Lehmann's bounds on two ¹Σ⁺ levels of LiHeH⁴⁺ (line, R = 1.25 bohr)

Two electrons move in the continuum around fixed nuclei: Li, He and H lie on a line in that order, with spacing R, where R = 1.25. In atomic units Ĥ = h₁ + h₂ + 1/r₁₂, with h = −∇²/2 − 3/r_Li − 2/r_He − 1/r_H. Energies omit the nuclear repulsion, 2/1.25 + 6/1.25 + 3/2.5 = 7.6. The point group is C∞v, of whose rotations about the z axis only multiples of 45° are used to sort the states. In the sector ¹Σ⁺ (totally symmetric), the levels are E₀ ≤ E₁ ≤ …, with each multiplet counted once. Enclose the lowest few together.

Energy bounds are rounded outwards (lower ones and ρ down, upper ones up), and certified gaps are rounded up. The height above E₀ and its percentage come from the printed bounds.

The states of h below −0.88 are counted by the eigenvalues above 1 of its Birman–Schwinger kernel. Expanding that in 1950 Sturmians, with a bound on the rest, shows that eigenvalue number 30 is at most 0.983, so there are only 29: 9×σ + 6×π + 3×δ + φ. Gaussian orbitals |i⟩ approximate those, and 3×σ + 2×π more allow for correlation. Bounds on their residuals prove h ≥ Σ eᵢ|i⟩⟨i| − 0.88(1 − P), where P projects on all 36. These are the main ones used below, with their radius about the centre of charge, their mean inverse distance from each kind of centre (which shows where they sit) and their e:

orbital | √⟨r²⟩ | ⟨1/r_Li⟩ | ⟨1/r_He⟩ | ⟨1/r_H⟩ | e
1σ | 0.930 | 2.82 | 0.96 | 0.43 | −6.610
2σ | 0.922 | 1.08 | 2.08 | 0.79 | −4.783
3σ | 1.79 | 0.60 | 0.87 | 1.26 | −2.713
4σ | 2.0 | 0.84 | 0.56 | 0.43 | −2.351
5σ | 2.2 | 0.67 | 0.74 | 0.44 | −1.987
6σ | 3.1 | 0.45 | 0.50 | 0.55 | −1.368

Without repulsion a configuration has its bare energy, the sum of its e. A state with an electron outside P is only known to lie above −6.610 − 0.88 = −7.490, a ceiling on every bound from these orbitals. Bazley's projection restores part of the repulsion: by Cauchy–Schwarz, 1/r₁₂ is at least the operator that is (Q r₁₂ Q)⁻¹ on a set Q of configurations and 0 elsewhere, so that replacement lowers every level.

Alone in Q, a configuration is lifted by 1/⟨r₁₂⟩, which is less than its true ⟨1/r₁₂⟩, while the others stay at their bare energies. The lowest few are:

sector | configuration | bare | ⟨r₁₂⟩ | bare + 1/⟨r₁₂⟩ | ⟨1/r₁₂⟩
¹Σ⁺ | (1σ)² | −6.610 − 6.610 = −13.220 | 0.7929 | −11.96 | 1.75
¹Σ⁺ | 1σ 2σ | −6.610 − 4.783 = −11.393 | 1.225 | −10.58 | 1.15
¹Σ⁺ | (2σ)² | −4.783 − 4.783 = −9.566 | 1.096 | −8.65 | 1.29
¹Σ⁺ | 1σ 3σ | −6.610 − 2.713 = −9.323 | 2.169 | −8.86 | 0.647
¹Σ⁺ | 1σ 4σ | −6.610 − 2.351 = −8.961 | 1.811 | −8.41 | 0.765
¹Σ⁺ | 1σ 5σ | −6.610 − 1.987 = −8.597 | 2.006 | −8.10 | 0.667
¹Σ⁺ | 1σ 6σ | −6.610 − 1.368 = −7.978 | 3.252 | −7.67 | 0.459

That projection supplies a ρ ≤ Eₙ. Take the lowest n Ritz functions ψ of K correlated Gaussians, with upper bounds λ and residuals r = (Ĥ − λ)ψ. If their matrix of (Ĥ − x)(Ĥ − ρ) has k negative eigenvalues, then at least k levels lie between x and ρ, so Eₙ₋ₖ > x. That is Lehmann's bound. Even with half its kinetic energy, h is certified to stay above −12.1. So with T the electrons' kinetic energy and any s > 0, Ĥ + c ≥ (T + s)/2 for c = 24.2 + s/2. Dividing the product by Ĥ + c gives a weighted bound, in which (ρ + c)μ takes the place of ‖r‖² when x is near λ, for a certified μ ≥ 2⟨r|(T + s)⁻¹|r⟩. For comparison, "one by one" estimates the gap from applying that to single functions from the top down, each taking as its ρ the better of the result for the level above and Bazley's bound on it.

¹Σ⁺ has 12·13/2 (σ⊗σ) + 8·9/2 (π⊗π) + 3·4/2 (δ⊗δ) + 1·2/2 (φ⊗φ) = 121 configurations. With Q made from the lowest orbitals:

orbitals | size of Q | E₀ ≥ | E₁ ≥ | E₂ ≥
1 | 1 | −11.959 | −11.393 | −9.566
2 | 3 | −11.922 | −10.489 | −9.323
4 | 4 | −11.916 | −10.488 | −9.323
5 | 7 | −11.912 | −10.457 | −8.961
7 | 16 | −11.883 | −10.443 | −8.812
13 | 22 | −11.879 | −10.441 | −8.811
18 | 47 | −11.870 | −10.428 | −8.790
29 | 73 | −11.867 | −10.426 | −8.789
31 | 94 | −11.849 | −10.395 | −8.760
36 | 121 | −11.777 | −10.362 | −8.758

Take n = 2, ρ = −8.758, s = 5 and c = 26.7. In brackets is each Ritz value's gap to its weighted lower bound, with both rounded outwards:

K | λ₀ | λ₁ | seconds
8 | −11.594 (0.945) | −10.132 (2.203) | 0.5
16 | −11.650 (0.283) | −10.221 (0.788) | 1
32 | −11.667 (0.058) | −10.254 (0.185) | 2.0
64 | −11.6712 (0.0073) | −10.260 (0.027) | 4.7
128 | −11.67169 (0.00075) | −10.2616 (0.0025) | 13
256 | −11.671733 (0.000066) | −10.26171 (0.00024) | 52

At K = 256, the certified gaps compare with the estimates from the matrix's diagonal alone:

level | ‖r‖²/(ρ − λ) | unweighted gap | μ(ρ + c)/(ρ − λ) | weighted gap | one by one
E₀ | 0.498/2.913733 ≈ 0.17 | 0.18 | 1.05×10⁻⁵·17.942/2.913733 ≈ 6.5×10⁻⁵ | 0.000066 | 0.00012
E₁ | 0.534/1.50371 ≈ 0.36 | 0.36 | 1.99×10⁻⁵·17.942/1.50371 ≈ 0.00024 | 0.00024 | 0.00024

level | leading configurations (uncertified) | best enclosure | height above E₀
E₀ | (1σ)² 91%, 1σ 2σ 6% | [−11.671799, −11.671733] | —
E₁ | 1σ 2σ 89%, (1σ)² 6% | [−10.26195, −10.26171] | [1.409783, 1.410089] (±0.011%)